Weighted clusters for the spin-1/2 ring-exchange model on a seven-coordinated trigonal net, J = (1, 0.2, 0.2), K = 0.3

Spins 1/2 sit on an infinite seven-coordinated trigonal net. Its 3D cell has two sites (A1, A2), and A2(−1,−1,0) is A2 shifted by (−1,−1,0) cells. Each cell's seven bonds form three symmetry classes:
class 1, J₁ = 1: A1–A2(−1,−1,0), A1–A2(−1,0,−1), A1–A2(0,−1,−1) (making sheets)
class 2, J₂ = 0.2: A1–A2 (making dimers)
class 3, J₃ = 0.2: A1–A2(−1,0,0), A1–A2(0,−1,0), A1–A2(0,0,−1) (making sheets)
H = Σ J Sᵢ·Sⱼ + K Σ R counts each bond once, with K = 0.3 and ħ = 1. Each cell has a term R on the rings A1–A2(−1,0,−1)–A1(0,1,−1)–A2(0,0,−1), A1–A2(−1,0,0)–A1(0,0,1)–A2(0,−1,0), A1–A2(−1,0,0)–A1(0,1,0)–A2(0,0,−1), A1–A2(0,−1,−1)–A1(1,−1,0)–A2(0,−1,0), A1–A2(0,−1,−1)–A1(1,0,−1)–A2(0,0,−1) and A1–A2(0,−1,0)–A1(1,0,0)–A2(0,0,−1). It is the cyclic permutation of the four spins plus its inverse. Bound the ground-state energy per site, e.

Bounds are rounded outwards (lower ones down, upper ones up). Unless stated otherwise, gaps and percentages come from the printed numbers.

Let c₁, c₂, c₃ be the means of ⟨S·S⟩ over each class and r that of ⟨R⟩ over the rings. Then e = 1.5 c₁ + 0.1 c₂ + 0.3 c₃ + 0.9 r. One bond has S·S = −3/4, 1/4 at total spin 0, 1, with levels −0.75, 0.25 in class 1; −0.15, 0.05 in classes 2 and 3. R lies between −2 and 2. Term by term, e ≥ −(3/2) × 0.75 − 2 × 0.15 − 3 × 0.6 = −3.2250.

Any state bounds e from above. These repeat a unit along the given cell vectors, perhaps with commuting or disjoint gates on top, so that interval arithmetic can evaluate them on the infinite lattice.
optimized unit | repeated by | e ≤
two unentangled spins | (1,0,0) (0,1,0) (0,0,1) | −0.475 + 10⁻⁶
one 16-site cluster | (2,0,0) (1,−2,0) (0,1,−2) | −0.7612
one 16-site cluster joined by four 4-site gates | (2,0,0) (1,−2,0) (0,1,−2) | −0.8291

For Anderson's cluster bound, spread one cell's total couplings, 3 for c₁, 0.2 for c₂, 0.6 for c₃ and 1.8 for r, over the matching terms in a cluster, to make an operator W. Averaged over its symmetry copies, ⟨W⟩ = 2e in the ground state, so e ≥ λ/2 for its lowest eigenvalue λ. The weights can be tuned, and other terms added with weights that cancel over equivalent places, since neither changes that average. These are six of 50 clusters tried with tuned weights, each the best trade-off of bound and simplicity in its size range, except V, picked as a weaker contrast:
I, a square with three of its 19 neighbours: A1, A2(−1,0,0), A1(0,1,0), A2(0,0,−1), A2, A1(1,0,0), A1(0,0,1)
II, a square with five of its 19 neighbours: A1, A2(−1,0,0), A1(0,1,0), A2(0,0,−1), A2, A2(0,−1,0), A2(−1,1,−1), A1(1,0,0), A1(0,0,1)
III, a square with seven of its 19 neighbours: A1, A2(−1,0,0), A1(0,1,0), A2(0,0,−1), A2, A2(−1,0,−1), A2(−1,1,−1), A1(−1,1,0), A1(0,1,−1), A1(1,0,0), A1(0,0,1)
IV, a square with nine of its 19 neighbours: A1, A2(−1,0,0), A1(0,1,0), A2(0,0,−1), A2, A2(−1,0,−1), A2(−1,1,−1), A1(−1,1,0), A1(0,1,−1), A2(0,−1,0), A1(1,0,0), A1(0,0,1), A2(0,1,0)
V, A1 with six of its seven neighbours and six further sites: A1, A2(−1,0,0), A2(0,−1,0), A2(0,0,−1), A2(−1,−1,0), A2(−1,0,−1), A2(0,−1,−1), A1(−1,0,0), A1(0,−1,0), A1(0,0,−1), A1(1,0,0), A1(0,1,0), A1(0,0,1)
VI, a class-3 bond with ten of its twelve neighbours and four further sites: A1, A2(−1,0,0), A2, A1(−1,0,0), A1(0,1,0), A1(0,0,1), A2(−1,−1,0), A2(−1,0,−1), A2(0,−1,0), A2(0,0,−1), A1(−1,1,0), A1(−1,0,1), A1(0,1,−1), A1(0,−1,1), A2(−1,1,−1), A2(−1,−1,1)

The table has certified lower bounds on e, with the number of free weights in brackets. The gap is from a row's best bound to the best trial state's energy, relative to 1.0541, that state's depth below the infinite-temperature energy 0.225.
cluster | sites | bonds by class | equal weights | tuned weights | added pair terms | added four-site terms | gap | seconds
I | 7 | 4+1+5 | −1.9270 | −1.8745 (4) | −1.8745 (8) | −1.8745 (37) | 99% | 0.1
II | 9 | 7+1+6 | −1.8241 | −1.7717 (9) | −1.7485 (17) | −1.6915 (104) | 82% | 2
III | 11 | 8+1+9 | −1.5408 | −1.4764 (12) | −1.4421 (24) | −1.3758 (154) | 52% | 11
IV | 13 | 10+2+10 | −1.5041 | −1.4012 (17) | −1.3720 (38) | not run | 52% | 3
V | 13 | 9+3+9 | −1.6889 | −1.4233 (3) | −1.3858 (8) | −1.3391 (30) | 48% | 5
VI | 16 | 12+2+15 | −1.4093 | −1.3319 (9) | −1.2998 (21) | not run | 45% | 29
On VI, tuned weights close 13% of the gap from −1.4093 and added pair terms 5.5%.

Number the sites of VI from 1 to 16. Each row's terms share its weight evenly.
for | terms | equal weight | mean in a ground state of that W | tuned weight
c₁ | 1–7, 1–8, 2–5, 2–6 | 1 | −0.188 | 1.48
c₁ | 5–10, 6–9, 7–12, 8–11 | 1 | −0.449 | 0.83
c₁ | 5–15, 6–16, 7–14, 8–13 | 1 | −0.187 | 0.69
c₂ | 1–3, 2–4 | 0.2 | −0.165 | 0.2
c₃ | 1–2 | 0.04 | 0.075 | −0.03
c₃ | 1–9, 1–10, 2–11, 2–12 | 0.16 | −0.052 | 0.05
c₃ | 3–5, 3–6, 4–7, 4–8 | 0.16 | −0.0003 | 0.54
c₃ | 9–14, 10–13, 11–15, 12–16 | 0.16 | −0.048 | −0.04
c₃ | 13–15, 14–16 | 0.08 | −0.005 | 0.08
r | 1–2–5–10, 1–2–6–9, 11–8–1–2, 12–7–1–2 | 18/35 | −1.079 | 0.83
r | 4–7–1–8, 6–2–5–3 | 9/35 | −0.568 | 0.3
r | 1–8–13–10, 11–2–5–15, 12–16–6–2, 14–7–1–9 | 18/35 | −0.983 | 0.55
r | 11–8–13–15, 12–7–14–16, 13–15–5–10, 14–16–6–9 | 18/35 | −1.440 | 0.12
Equal weights let r be −1.440 on 11–8–13–15 but −0.568 on the equivalent 4–7–1–8. Tuning gives these two terms the weights 0.030 and 0.15, and both means become −0.993 in a mixture of the tuned W's lowest states. For total Sᶻ = 0, 1, 2, 3, 4, W's lowest levels are −2.6647, −2.6647, −2.6647, −2.5679, −2.4524, and no other sector goes below the least of them. With these rounded weights, interval Cholesky factorization proves W ≥ −2.6647, so e ≥ −1.3324. The table's −1.3319 comes from a separate certificate, with the weights tuned to seven decimals.

That optimum still tells apart operators that the lattice makes equivalent. Added terms equalize the sets (a), (b) and (c) in turn, each the best of up to four tried, using nine of the twelve further free weights.
set | added terms | mean just before its turn | weight
(a) | S·S on 1–4, 2–3 | −0.001 | −0.073
(a) | S·S on 1–5, 1–6, 2–7, 2–8 | −0.053 | −0.565
(a) | S·S on 3–9, 3–10, 4–11, 4–12 | −0.197 | −0.132
(a) | S·S on 5–11, 6–12, 7–9, 8–10 | 0.001 | 0.278
(a) | S·S on 5–13, 6–14, 7–16, 8–15 | −0.033 | 0.492
(b) | S·S on 1–15, 1–16, 2–13, 2–14 | −0.032 | 0.193
(b) | S·S on 9–12, 10–11 | −0.169 | −0.193
(c) | S·S on 1–11, 1–12, 2–9, 2–10 | 0.006 | −0.486
(c) | S·S on 1–13, 1–14, 2–15, 2–16 | 0.026 | −0.016
(c) | S·S on 5–6, 7–8 | 0.055 | 0.367
(c) | S·S on 9–10, 11–12 | 0.014 | −0.109
(c) | S·S on 9–16, 10–15, 11–13, 12–14 | 0.042 | 0.244
The 13 earlier weights are now 1.646, 0.306, 1.048, 0.2, −0.468, 0.001, 0.504, 0.4, 0.163, 0.974, 0.331, 0.376, 0.119. With this rounding, W ≥ −2.6082, so e ≥ −1.3041, a gain of 0.0283. With unrounded weights, the three steps bring 48%, 28% and 24% of the gain. The table's −1.2998 comes from a separate certificate, with all 21 free weights tuned to seven decimals.

The best lower bound is the table's entry for VI with added pair terms, whose certificate isn't printed. So −1.2998 ≤ e ≤ −0.8291, which is 0.3541 to 0.8248 below the unentangled state's −0.475. Diagonalizing 20 sites with periods (2,0,0) (1,−2,−1) (0,1,−2) gives an uncertified −1.0140.
uncertified mean | optimum of cluster VI | best trial state | difference × coefficient in e
c₁ | −0.2884 | −0.2672 | 0.0318
c₂ | −0.0944 | −0.1041 | −0.0010
c₃ | 0.0097 | 0.0616 | 0.0156
r | −0.9561 | −0.4848 | 0.4242
The last column adds up to 0.4706, which differs from cluster VI's gap of 0.4707 owing to rounding.

Retuning cluster IV, without added terms, at other values of K gives these bounds, beside its uncertified means:
K | e ≥ | c₁ | c₂ | c₃ | r
−0.3 | −1.3284 | −0.26 | −0.05 | −0.25 | 0.95
−0.1 | −0.8435 | −0.35 | −0.13 | −0.32 | 0.70
0.1 | −0.8095 | −0.39 | −0.13 | 0.11 | −0.80
0.5 | −2.0872 | −0.21 | −0.08 | −0.06 | −1.16
0.7 | −2.7901 | −0.19 | −0.07 | −0.08 | −1.18
1.1 | −4.2118 | −0.17 | −0.05 | −0.10 | −1.19
Used as a trial state at another K, the original ground state has energy e + (3r)(K − 0.3), which can't be below that row's bound. Since e ≤ −0.8291, K = 1.1 gives r ≥ (−4.2118 + 0.8291)/2.4 ≥ −1.410 and K = 0.1 gives r ≤ (−0.8095 + 0.8291)/(−0.6) ≤ −0.032.